Nine particles with a Yukawa potential: the lowest level of each permutation symmetry

Nine particles of equal mass move in the three-dimensional continuum at zero total momentum, with H = Σpᵢ²/2m + Σv(rᵢⱼ) over 36 pairs and v(r) = −exp(−0.05r)/r. Units are ħ = m = 1. Functions of their positions are sorted by Young diagrams, from the symmetric [9] to the antisymmetric [1,1,1,1,1,1,1,1,1]. Bound the bottom E of the spectrum for each diagram with at most four rows. Which orderings follow?

Bounds are rounded outwards (lower ones down, upper ones up). Gaps come from the printed numbers.

Pairs. At zero total momentum H is the sum over pairs of ap² + v with a = 2/9 (Hall–Post), so an even pair is above that operator's lowest even level, and an odd pair above its lowest odd one (0 if there is none). These are at least −1.076 and −0.234. On average, even pairs outnumber odd ones by the diagram's content, Σ(column − row).
Stars. H is also half the sum, over each choice of a central particle, of the others moving independently around it in ap² + v with a = 1/8 (Lévy-Leblond). They must fill its levels as if each column of the diagram were one kind of fermion. Let Fₙ be the sum of the lowest n states; labels such as 1p count the levels within a partial wave. A column of length n then contributes [(9 − n)Fₙ + nFₙ₋₁]/2. The lowest states are at or above −1.951 (1s) and −0.452 (2s, 1p ×3).
diagram | content | even, odd pairs | pairs: E ≥
[9] | 36 | 36, 0 | −38.74
[8,1] | 27 | 31.5, 4.5 | −34.95
[7,2] | 20 | 28, 8 | −32.00
[7,1,1] | 18 | 27, 9 | −31.16
[6,3] | 15 | 25.5, 10.5 | −29.90
[6,2,1] | 12 | 24, 12 | −28.64
[6,1,1,1] | 9 | 22.5, 13.5 | −27.37
[5,4] | 12 | 24, 12 | −28.64
[5,3,1] | 8 | 22, 14 | −26.95
[5,2,2] | 6 | 21, 15 | −26.11
[5,2,1,1] | 4 | 20, 16 | −25.27
[4,4,1] | 6 | 21, 15 | −26.11
[4,3,2] | 3 | 19.5, 16.5 | −24.85
[4,3,1,1] | 1 | 18.5, 17.5 | −24.01
[4,2,2,1] | −1 | 17.5, 18.5 | −23.16
[3,3,3] | 0 | 18, 18 | −23.58
[3,3,2,1] | −3 | 16.5, 19.5 | −22.32
[3,2,2,2] | −6 | 15, 21 | −21.06
Stars beat pairs for none of these; for [3,2,2,2] they give 5 F₄ + 4 F₃ + 4 F₁ ≥ −35.76.

Upper bounds come from one determinant for each column, a product that has exactly that symmetry because the columns fill nested sets of oscillator orbitals, the lowest being exp(−r²/2s), filled in the order x, y, z, xx, xy, xz, yy, …. With Q quanta, their internal kinetic energy is (Q + 12)/2s, and their potential energy is a sum of Talmi integrals Iₖ, the means of v in the densities r²ᵏ exp(−r²/2s). As v is concave in r², any tangent α + λr² lies above it, and that solvable problem bounds E from the same side (envelope theory). The gap to the best lower bound is relative to the size of the lower bound.
diagram | Q | ⟨V⟩ | s | E ≤ | envelope: E ≤ | gap
[9] | 0 | 36I₀ | 0.175 | −32.60 | −16.24 | 16%
[8,1] | 1 | (63/2)I₀ + (9/2)I₁ | 0.223 | −27.37 | −13.58 | 22%
[7,2] | 2 | (111/4)I₀ + (15/2)I₁ + (3/4)I₂ | 0.281 | −23.22 | −11.48 | 27%
[7,1,1] | 2 | 27I₀ + 9I₁ | 0.283 | −23.00 | −11.48 | 26%
[6,3] | 3 | (99/4)I₀ + 9I₁ + (9/4)I₂ | 0.347 | −19.90 | −9.78 | 33%
[6,2,1] | 3 | (47/2)I₀ + (23/2)I₁ + I₂ | 0.352 | −19.57 | −9.78 | 32%
[6,1,1,1] | 3 | (45/2)I₀ + (27/2)I₁ | 0.357 | −19.30 | −9.78 | 29%
[5,4] | 4 | (45/2)I₀ + 9I₁ + (9/2)I₂ | 0.422 | −17.24 | −8.40 | 40%
[5,3,1] | 4 | (83/4)I₀ + (25/2)I₁ + (11/4)I₂ | 0.432 | −16.82 | −8.40 | 38%
[5,2,2] | 4 | 20I₀ + 14I₁ + 2I₂ | 0.436 | −16.63 | −8.40 | 36%
[5,2,1,1] | 4 | (77/4)I₀ + (31/2)I₁ + (5/4)I₂ | 0.441 | −16.45 | −8.40 | 35%
[4,4,1] | 5 | (75/4)I₀ + 12I₁ + (21/4)I₂ | 0.522 | −14.61 | −7.25 | 44%
[4,3,2] | 5 | (35/2)I₀ + (29/2)I₁ + 4I₂ | 0.531 | −14.33 | −7.25 | 42%
[4,3,1,1] | 5 | (67/4)I₀ + 16I₁ + (13/4)I₂ | 0.536 | −14.17 | −7.25 | 41%
[4,2,2,1] | 5 | 16I₀ + (35/2)I₁ + (5/2)I₂ | 0.542 | −14.00 | −7.25 | 40%
[3,3,3] | 6 | 15I₀ + 15I₁ + 6I₂ | 0.643 | −12.33 | −6.29 | 48%
[3,3,2,1] | 6 | (55/4)I₀ + (35/2)I₁ + (19/4)I₂ | 0.655 | −12.08 | −6.29 | 46%
[3,2,2,2] | 6 | (51/4)I₀ + (39/2)I₁ + (15/4)I₂ | 0.664 | −11.88 | −6.29 | 44%

What follows. The bounds order 31 of the 153 pairs of diagrams, through chains of these steps: [9] is below [7,2], [7,1,1], [6,3], [6,2,1], [6,1,1,1], [5,4], [5,3,1], [5,2,2], [5,2,1,1], [4,4,1], [4,3,2], [4,3,1,1] and [3,3,3]; [8,1] is below [5,3,1], [5,2,2], [5,2,1,1], [4,4,1], [4,3,2], [4,3,1,1], [4,2,2,1], [3,3,3], [3,3,2,1] and [3,2,2,2]; [7,2] is below [4,2,2,1], [3,3,2,1] and [3,2,2,2]; [7,1,1] is below [3,3,2,1] and [3,2,2,2].